Handy–Bessis bounds for the well exp(3x) − 0.5 exp(2x) + 12 exp(x) + 2 exp(−x) + exp(−2x)

A particle on the whole line has H = ½p² + V, with V = exp(3x) − 0.5 exp(2x) + 12 exp(x) + 2 exp(−x) + exp(−2x) and ħ = m = 1. Bound the lowest level, E₀.

Bounds, including derived ones, are rounded outwards (lower ones down, upper ones up). Widths and widening factors come from the printed numbers.

In z = eˣ the potential is z³ − 0.5z² + 12z + 2z⁻¹ + z⁻², and a prime is d/dx = z d/dz. The lowest state has no node, so μₜ = ∫zᵗψ dx are the moments of a positive measure. For a test function h, (H − E)h = R with
  R = −0.5h″ + (z³ − 0.5z² + 12z + 2z⁻¹ + z⁻² − E)h.
At E = E₀, ∫Rψ dx = 0. Taking h = zᵗ for any integer t gives
  μₜ₊₃ − 0.5μₜ₊₂ + 12μₜ₊₁ − [0.5t² + E]μₜ + 2μₜ₋₁ + μₜ₋₂ = 0
With μ₀ = 1, in terms of E, μ₁, μ₋₁, μ₂ and μ₋₂,
  μ₃ = E − 12μ₁ − 2μ₋₁ + 0.5μ₂ − μ₋₂
  μ₋₃ = −12 + 0.5μ₁ + 0.5μ₋₁ + Eμ₋₁ − μ₂ − 2μ₋₂
  μ₄ = −2 + 0.5E − 5.5μ₁ + Eμ₁ − 2μ₋₁ − 11.75μ₂ − 0.5μ₋₂
  μ₋₄ = 24.5 − 2μ₁ − 13μ₋₁ − 2Eμ₋₁ + 2μ₂ + 6μ₋₂ + Eμ₋₂

Their Hankel matrix must be positive, also when weighted by z. Where that fails, some h has R > 0, which the integral above forbids at E₀. At E = 14.3,
  h = 100z² − 400z + 523 − 154z⁻¹ + 10z⁻² + z⁻³
  h″ = 400z² − 400z − 154z⁻¹ + 40z⁻² + 9z⁻³
  R = 100z⁵ − 450z⁴ + 1923z³ − 6845.5z² + 12483z − 10030.9 + 3044.7z⁻¹ + 64z⁻² − 152.8z⁻³ + 12z⁻⁴ + z⁻⁵
R is positive for z > 0, with minimum 5.2 at z ≈ 0.643. As h > 0 too, the local energy E + R/h exceeds E, and E₀ > 14.3 (Barta).
At E = 17,
  h = 10000z³ − 60000z² + 136000z − 135600 + 56400z⁻¹ − 10300z⁻² + 700z⁻³ + z⁻⁴
  h″ = 90000z³ − 240000z² + 136000z + 56400z⁻¹ − 41200z⁻² + 6300z⁻³ + 16z⁻⁴
  R = 10000z⁶ − 65000z⁵ + 286000z⁴ − 1138600z³ + 2916200z² − 4155700z + 3199850 − 1246149z⁻¹ + 181299.5z⁻² + 20762z⁻³ − 8925z⁻⁴ + 702z⁻⁵ + z⁻⁶
R is positive for z > 0, with minimum 230 at z ≈ 0.387. Here h changes sign at z ≈ 0.285 and 1.42. Kept only where h < 0, so that hR < 0, the test function is a trial state of energy below E, so E₀ < 17.
The table has the best bounds found as more moments are used, each with an exactly checked h. Diagonalization guides the search for E. The interval's width is relative to the first excitation energy, E₁ − E₀ ≈ 5.06.

moments | matrix size | E₀ | width | seconds
z⁻³ to z³ | 4 | ≥ 13.2 | — | 0.02
z⁻⁴ to z⁴ | 5 | ≥ 13.5 | — | 0.03
z⁻⁵ to z⁵ | 6 | ≥ 14.7 | — | 0.03
z⁻⁶ to z⁶ | 7 | [14.8, 16.8] | 0.40 | 0.05
z⁻⁷ to z⁷ | 8 | [15.46, 16.8] | 0.26 | 0.06
z⁻⁸ to z⁸ | 9 | [15.48, 15.91] | 0.085 | 0.06
z⁻¹⁰ to z¹⁰ | 11 | [15.68, 15.775] | 0.019 | 0.09
z⁻¹² to z¹² | 13 | [15.733, 15.752] | 0.0038 | 0.1
z⁻¹⁴ to z¹⁴ | 15 | [15.7434, 15.7470] | 7.1×10⁻⁴ | 0.2
z⁻¹⁶ to z¹⁶ | 17 | [15.74536, 15.74607] | 1.4×10⁻⁴ | 0.3

With moments from z⁻⁸ to z⁸: leaving out the matrix weighted by z widens the interval to [15.1, 18.7], by a factor of 8.4.

Let E* be the lowest level for V = exp(3x) − 0.5 exp(2x) + 12 exp(x) + exp(−x) + exp(−2x). With test functions h,
  R = −0.5h″ + (z³ − 0.5z² + 12z + z⁻¹ + z⁻² − E)h
  μₜ₊₃ − 0.5μₜ₊₂ + 12μₜ₊₁ − [0.5t² + E]μₜ + μₜ₋₁ + μₜ₋₂ = 0
  μ₃ = E − 12μ₁ − μ₋₁ + 0.5μ₂ − μ₋₂
  μ₋₃ = −12 + 0.5μ₁ + 0.5μ₋₁ + Eμ₋₁ − μ₂ − μ₋₂
  μ₄ = −1 + 0.5E − 5.5μ₁ + Eμ₁ − 1.5μ₋₁ − 11.75μ₂ − 0.5μ₋₂
At E = 12.7,
  h = 100z² − 300z + 306 − 70z⁻¹ + z⁻³
  h″ = 400z² − 300z − 70z⁻¹ + 9z⁻³
  R = 100z⁵ − 350z⁴ + 1656z³ − 5293z² + 7767z − 4925.2 + 929.5z⁻¹ + 248z⁻² − 87.2z⁻³ + z⁻⁴ + z⁻⁵
R is positive for z > 0, with minimum 4.0 at z ≈ 0.623. Also h > 0, so E* > 12.7.
At E = 15.6,
  h = 5000z³ − 28000z² + 59400z − 54900 + 20800z⁻¹ − 3400z⁻² + 200z⁻³ + z⁻⁴
  h″ = 45000z³ − 112000z² + 59400z + 20800z⁻¹ − 13600z⁻² + 1800z⁻³ + 16z⁻⁴
  R = 5000z⁶ − 30500z⁵ + 133400z⁴ − 521100z³ + 1258850z² − 1651940z + 1139340 − 371279z⁻¹ + 28139.5z⁻² + 13392z⁻³ − 3223.6z⁻⁴ + 201z⁻⁵ + z⁻⁶
R is positive for z > 0, with minimum 140 at z ≈ 0.353. Here h changes sign at z ≈ 0.264 and 1.28, so E* < 15.6.
Moments from z⁻¹⁶ to z¹⁶ put E* in [14.0763, 14.07724], and E* − E₀ in [−1.66977, −1.66812].